LiHe⁴⁺ at a bond length of 6, lowest δ state: a lower bound from the local energy, built term by term

An electron moves around two fixed nuclei on the z axis: A, of charge 3, at z = −3, and B, of charge 2, at z = 3. Its distances are a from A and b from B. E is the lowest level with angular momentum 2 about the z axis. In atomic units, without the constant Coulomb energy between A and B,
  H = −∇²/2 + V, with V = −3/a − 2/b.
A large variational calculation gives E ≈ −0.817266 (computed), and the continuum for this symmetry starts at 0. The task is to prove a lower bound without a basis set.

The configurations are |a − b| ≤ 6 ≤ a + b. Let c = (a² + b² − 36)/(2ab), the cosine of the angle between the directions to A and B. The lowest state is unique and has no nodes beyond those that its symmetry forces, so it is χ times a function of a and b, where χ = (x + iy)². As ∇²χ = 0, ∇²(χf) = χΔf, where Δf = ∇²f + 2∇χ·∇f/χ. Then
  |∇a|² = 1, |∇b|² = 1, ∇a·∇b = c, Δa = 6/a, Δb = 6/b.

The local energy of φ = χ exp(−S) is
  W = Hφ/φ = V + ΔS/2 − |∇S|²/2.
For any state ψ of this form, integration by parts gives ⟨ψ|H − W|ψ⟩ = ∫|∇ψ − ψ∇φ/φ|²/2 ≥ 0, so E ≥ inf W (Barta's inequality). Here S must be finite inside the region. It may have cusps, but no kink across a surface, which would add a delta function to W. W is concave in the coefficients of S, so optimizing them is a convex problem with one constraint for each configuration, and only a few constraints are active. Adding a multiple of f to S changes W at the rate Δf/2 − ∇S·∇f. It can raise the best bound by at most its coefficient times the sum of these rates, weighted by the active constraints' Lagrange multipliers. Limits are for ε → 0⁺. Where W diverges, the constraint is that its leading coefficient is not negative, and the rates are those of that coefficient. The rates use the printed coefficients. Multipliers and optimized values are only computed. The multipliers add up to 1, apart from those where W diverges, and negligible ones are left out. “Proved” means that W ≥ the bound, with its denominators cleared, was verified rigorously for all configurations by Bernstein subdivision. Proved bounds are rounded down, and the gaps and their percentages come from the bounds and E as printed.

Start with S = αa + βb, for which
  W = 3(α − 1)/a + (3β − 2)/b − α²/2 − β²/2 − αβc.
With β = 0.67 and α = 1, E ≥ −1.4 is proved, which leaves a gap of 0.58 to the computed E.
At the optimum, the active constraints are:
  (1) a = 11, b = 5 (on the axis, on the side of B): W = −α²/2 − αβ − β²/2 + 3α/11 + 3β/5 − 37/55, multiplier 1
  (2) a = ε, b = 6 + ε (at A): εW → 3α − 3, multiplier 0.46
  (3) a = 6 + ε, b = ε (at B): εW → 3β − 2, multiplier 0.36
Constraint (1) lies on a = 6 + b, where
  W = (3β − 2)/b − (α + β)²/2 + 3(α − 1)/(6 + b).

Each new term comes from a scan of simple ones, with constants sized from the variational wave function. Every candidate in turn is added, with all the coefficients roughly optimized, and one is picked by how much of the gap it closes, with a penalty for a long Δf. The other candidates shown are sampled afterwards, favouring those that gain, but leaving out any that beat it or nearly tie. Pairs of the candidates shown are tried too, though some may be skipped. A pair is kept only if it looks clearly better than those tried that include the term picked and have no tiny coefficient. The search also tries dropping a term that it added earlier, or changing any constant in it. These tries are reported only when they are adopted.

Round 1. About 25 candidates are tried for a term γf, including these:
  f = b/(3 + a), Δf = 6/(b(3 + a)) − 6b/(a(3 + a)²) − 2c/(3 + a)² + 2b/(3 + a)³.
  f = ab/(a + b), Δf = −6(12ab − a⁴ − a³b − ab³ − b⁴)/(ab(a + b)³).
  f = 1/(a + b), Δf = −6/(a(a + b)²) − 6/(b(a + b)²) + 4(1 + c)/(a + b)³.
  f = b²/(20 + b), Δf = 14/(20 + b) − 10b/(20 + b)² + 2b²/(20 + b)³.
  f = ln(9 − a + b), Δf = −6/(a(9 − a + b)) + 6/(b(9 − a + b)) + 2(c − 1)/(9 − a + b)².
With all the coefficients optimized again:
  f | rates at (1), (2), (3) | weighted sum | best γ | bound
  b/(3 + a) | −0.044, −2, 0.33 | −0.85 | −3.4 | −1.159
  ab/(a + b) | −0.65, 3, 3 | 1.8 | 1.1 | −0.882
  1/(a + b) | 0.011, −0.083, −0.083 | −0.057 | no gain (meaning under about 1% of what is left to gain)
  b²/(20 + b) | −0.36, 0, 0 | −0.36 | no gain
  ln(9 − a + b) | 0.11, −0.2, 1 | 0.38 | 4.3 | −0.826
Keep ln(9 − a + b), so that S = αa + βb + γ ln(9 − a + b).
With γ = 4.3, β = −0.174 and α = 1.32, E ≥ −0.8261 is proved, which leaves a gap of 0.0088.
At the optimum, the active constraints are:
  (1) a = 2.74, b = 6.42 (on the side of A): multiplier 0.82
  (2) a = 5.72, b = 3.46 (on the side of B): multiplier 0.18

Round 2. About 20 candidates are tried for a term δf, including these:
  f = ln(3 + a + b), Δf = 6/(a(3 + a + b)) + 6/(b(3 + a + b)) − 2(1 + c)/(3 + a + b)².
  f = 1/(a + b).
  f = b²/(20 + b).
  f = b/(3 + a).
  f = b/(10 + a), Δf = 6/(b(10 + a)) − 6b/(a(10 + a)²) − 2c/(10 + a)² + 2b/(10 + a)³.
With all the coefficients optimized again:
  f | rates at (1), (2) | weighted sum | best δ | bound
  ln(3 + a + b) | −0.0091, −0.0087 | −0.0090 | −0.74 | −0.8191
  1/(a + b) | 0.0035, 0.0032 | 0.0034 | 1.4 | −0.8211
  b²/(20 + b) | −0.00076, 0.10 | 0.017 | 0.17 | −0.8241
  b/(3 + a) | 0.0032, 0.043 | 0.010 | 0.057 | −0.8252
  b/(10 + a) | −0.0054, 0.020 | −0.00083 | −2.0 | −0.8244
Keep ln(3 + a + b), so that S = αa + βb + γ ln(9 − a + b) + δ ln(3 + a + b).
With δ = −0.74, γ = 4.23, β = −0.104 and α = 1.3697, E ≥ −0.81918 is proved, which leaves a gap of 0.0019.
At the optimum, the active constraints are:
  (1) a = 3.1, b = 6.77 (on the side of A): multiplier 0.71
  (2) a = 6, b = 3.8 (on the side of B): multiplier 0.21
  (3) a = 1.15, b = 4.85 (between A and B, on the side of A): multiplier 0.08
Constraint (3) lies on a = 3 + 0.5ℓ, b = 3 − 0.5ℓ for some ℓ, where
  W = 2(9α + δ − 9)/(3(6 + ℓ)) − 6γ/((6 + ℓ)(9 − ℓ)) + 2(9β + δ − 6)/(3(6 − ℓ)) + 6γ/((6 − ℓ)(9 − ℓ)) − 2γ/(9 − ℓ)² − (α − β − 2γ/(9 − ℓ))²/2.

Round 3. About 17 candidates are tried for a term ηf, including these:
  f = ln(16 + a − b), Δf = 6/(a(16 + a − b)) − 6/(b(16 + a − b)) + 2(c − 1)/(16 + a − b)².
  f = (a − b)²/(30 + (a − b)²), Δf = 180(360 − 106a² + 212ab − 106b² − a⁴ + 4a³b − 6a²b² + 4ab³ − b⁴)/(ab(30 + a² − 2ab + b²)³).
  f = ab/(a + b).
  f = b/(3 + a).
With all the coefficients optimized again:
  f | rates at (1), (2), (3) | weighted sum | best η | bound
  ln(16 + a − b) | 0.0039, −0.027, 0.017 | −0.0015 | −0.52 | −0.81844
  (a − b)²/(30 + (a − b)²) | −0.015, −0.034, −0.060 | −0.023 | −0.052 | −0.81800
  ab/(a + b) | −0.0980, −0.0472, 1.06 | 0.0053 | no gain
  b/(3 + a) | 0.0039, 0.029, −0.038 | 0.0058 | 0.0064 | −0.81908
Keep (a − b)²/(30 + (a − b)²), so that S = αa + βb + γ ln(9 − a + b) + δ ln(3 + a + b) + η(a − b)²/(30 + (a − b)²).
With η = −0.052, δ = −0.74, γ = 4.02, β = −0.0829 and α = 1.3471, E ≥ −0.81803 is proved, which leaves a gap of 0.00076.
At the optimum, the active constraints are:
  (1) a = 4.22, b = 5.62 (on the side of A): multiplier 0.48
  (2) a = 2.76, b = 7.11 (on the side of A): multiplier 0.37
  (3) a = 6, b = 3.8 (on the side of B): multiplier 0.09
  (4) a = 0.85, b = 5.15 (between A and B, on the side of A): multiplier 0.06

Round 4. About 16 candidates are tried for a term ζf, including these:
  f = (a − b)²/(3 + (a − b)²), Δf = 18(36 − 43a² + 86ab − 43b² − a⁴ + 4a³b − 6a²b² + 4ab³ − b⁴)/(ab(3 + a² − 2ab + b²)³).
  f = 1/(a + b).
  f = (a − b)³, Δf = −18a²/b + 66a + 18b²/a − 66b − 12ac + 12bc.
  f = (a − b)²/(10 + (a − b)²), Δf = 20(360 − 178a² + 356ab − 178b² − 3a⁴ + 12a³b − 18a²b² + 12ab³ − 3b⁴)/(ab(10 + a² − 2ab + b²)³).
  f = (a − b)⁴, Δf = 24(a − b)³/a − 24(a − b)³/b + 24(1 − c)(a − b)².
  f = ln(9 + a − b), Δf = 6/(a(9 + a − b)) − 6/(b(9 + a − b)) + 2(c − 1)/(9 + a − b)².
With all the coefficients optimized again:
  f | rates at (1), (2), (3), (4) | weighted sum | best ζ | bound
  (a − b)²/(3 + (a − b)²) | 0.00097, −0.030, −0.19, −0.13 | −0.036 | no gain
  1/(a + b) | 0.00505, 0.00623, 0.00512, −0.114 | −0.0017 | −0.17 | −0.81781
  (a − b)³ | −7.8, 5.7, 2.5, 19 | −0.27 | no gain
  (a − b)²/(10 + (a − b)²) | 0.093, −0.048, −0.11, −0.21 | 0.0044 | no gain
  (a − b)⁴ | 20, 0.061, 20, 39 | 14 | 0.0000031 | −0.81798
  ln(9 + a − b) | −0.0520, 0.0444, −0.0457, 0.180 | −0.0018 | −0.014 | −0.81798
Keep 1/(a + b), so that S = αa + βb + γ ln(9 − a + b) + δ ln(3 + a + b) + η(a − b)²/(30 + (a − b)²) + ζ/(a + b).
With ζ = −0.17, η = −0.052, δ = −0.823, γ = 4.02, β = −0.0781 and α = 1.3517, E ≥ −0.81782 is proved, which leaves a gap of 0.00055.
The search went further, but those steps are left out, as each gained little or was not proved.

In all, S = 1.3517a − 0.0781b + 4.02 ln(9 − a + b) − 0.823 ln(3 + a + b) − 0.052(a − b)²/(30 + (a − b)²) − 0.17/(a + b)
gives E ≥ −0.81782. The gap is 0.095% of the first one, and 0.068% of the binding energy. Optimized, all the terms give −0.81781, and leaving out one that was added earlier would give:
  without ln(9 − a + b): −0.918
  without ln(3 + a + b): −0.8200
  without (a − b)²/(30 + (a − b)²): −0.81891